Spectral gap of a quantum graph with twelve vertices and 20 wires

The wires are AB, AD, BC, BF, CD, EG, FI, GL, HI, IJ of length 1; AI, AK, BE, CE, DF, DK, FJ, GH, HK, JK of length 2. The Hamiltonian is −d²/dx², with ψ continuous and outgoing slopes that add up to zero at each vertex, so λ₁ = 0. Bound the gap λ₂. Does deleting a wire raise it or lower it?

Bounds are rounded outwards (lower ones down, upper ones up). Percentages and ratios come from the printed bounds.

Cutting GL disconnects the graph, so rearrangement compares it only with an interval of the same length 30 (Nicaise): λ₂ ≥ π²/900 ≥ 0.0109.

From above, take ψ linear on each wire, with A = −2, B = 0, C = 1, D = −2, E = 7, F = −2, G = 9, H = 1, I = −2, J = −4, K = −3, L = 10.

wire | ℓ | ∫ψ′² | ∫ψ | ∫ψ²
AB | 1 | 4 | −1 | 4/3
AD | 1 | 0 | −2 | 4
AI | 2 | 0 | −4 | 8
AK | 2 | 1/2 | −5 | 38/3
BC | 1 | 1 | 1/2 | 1/3
BE | 2 | 49/2 | 7 | 98/3
BF | 1 | 4 | −1 | 4/3
CD | 1 | 9 | −1/2 | 1
CE | 2 | 18 | 8 | 38
DF | 2 | 0 | −4 | 8
DK | 2 | 1/2 | −5 | 38/3
EG | 1 | 4 | 8 | 193/3
FI | 1 | 0 | −2 | 4
FJ | 2 | 2 | −6 | 56/3
GH | 2 | 32 | 10 | 182/3
GL | 1 | 1 | 19/2 | 271/3
HI | 1 | 9 | −1/2 | 1
HK | 2 | 8 | −2 | 14/3
IJ | 1 | 4 | −3 | 28/3
JK | 2 | 1/2 | −7 | 74/3
all | 30 | 122 | 0 | 1193/3

Its mean is zero, so λ₂ ≤ 122/(1193/3) = 366/1193 ≤ 0.3068.

On all such functions, ∫ψ′² − 0.3∫ψ² has the diagonal (2.4, 3, 2.1, 2.4, 1.5, 2.4, 2.1, 1.5, 3, 1.5, 1.2, 0.9) and the off-diagonals −1.05 for ℓ = 1 and −0.6 for ℓ = 2. Of its pivots 2.40, 2.54, 1.67, 0.935, 0.342, −4.80, 2.46, 1.35, 3.11, 1.19, 1.52, 0.0097, one is negative, so these functions' gap exceeds 0.3. The rest of a general ψ vanishes at the vertices, adds its energy without a cross term, and costs at least π²/4. By Cauchy–Schwarz, 1/λ₂ ≤ 1/0.3 + 4/π², so λ₂ ≥ 0.2674. Dividing the wires into equal elements, the same two arguments give:

length | nodes | lower | upper | width/upper | time
1 | 22 | 0.2826 | 0.2911 | 2.9% | 2 ms
1/2 | 52 | 0.2838 | 0.2860 | 0.77% | 3 ms
1/4 | 112 | 0.28414 | 0.28466 | 0.18% | 9 ms
1/8 | 232 | 0.28421 | 0.28434 | 0.046% | 40 ms

On a wire of length ℓ, a solution of energy k² is fixed by its end values, which allows an exact count. The number of levels below k² is Σ⌊kℓ/π⌋ plus the number of negative Gaussian pivots of the vertex matrix with diagonal Σ cot kℓ and off-diagonals −1/sin kℓ.

Here every kℓ is below π, so only the pivots count.

k | pivots, A to L | count
0.53313 | 4.49, 4.77, 3.13, 1.75, 0.571, −10.6, 4.56, 2.51, 5.74, 2.19, 2.76, 5.3×10⁻⁵ | 1
0.53314 | 4.49, 4.77, 3.13, 1.75, 0.571, −10.6, 4.55, 2.51, 5.74, 2.19, 2.76, −3.5×10⁻⁵ | 2

The count alone gives 0.284227 ≤ λ₂ ≤ 0.284239, and its lower bound is 26 times the first one.

Deleting a wire removes both a connection and some length. The same count is repeated for each wire that lies on a loop.

deleted | trial ψ at its vertices | new λ₂ ≥ | new λ₂ ≤ | change of midpoint
GH | 9, 1 | 0.17998 | 0.17999 | −37%
BE | 0, 7 | 0.23502 | 0.23503 | −17%
CE | 1, 7 | 0.24535 | 0.24536 | −14%
HK | 1, −3 | 0.25127 | 0.25128 | −12%
CD | 1, −2 | 0.22933 | 0.22934 | −19%
HI | 1, −2 | 0.21186 | 0.21187 | −25%
AB | −2, 0 | 0.25135 | 0.25136 | −12%
BF | 0, −2 | 0.23826 | 0.23827 | −16%
EG | 7, 9 | 0.16614 | 0.16615 | −42%
FJ | −2, −4 | 0.29076 | 0.29077 | +2.3%
IJ | −2, −4 | 0.27333 | 0.27334 | −3.8%
AK | −2, −3 | 0.28862 | 0.28863 | +1.5%
BC | 0, 1 | 0.27949 | 0.27950 | −1.7%
DK | −2, −3 | 0.28306 | 0.28307 | −0.41%
JK | −4, −3 | 0.30142 | 0.30143 | +6.0%
AD | −2, −2 | 0.28524 | 0.28525 | +0.36%
AI | −2, −2 | 0.28970 | 0.28971 | +1.9%
DF | −2, −2 | 0.28779 | 0.28780 | +1.3%
FI | −2, −2 | 0.28695 | 0.28696 | +0.96%

Among these, the largest rise is 6.0%, for JK, and the largest fall is 42%, for EG.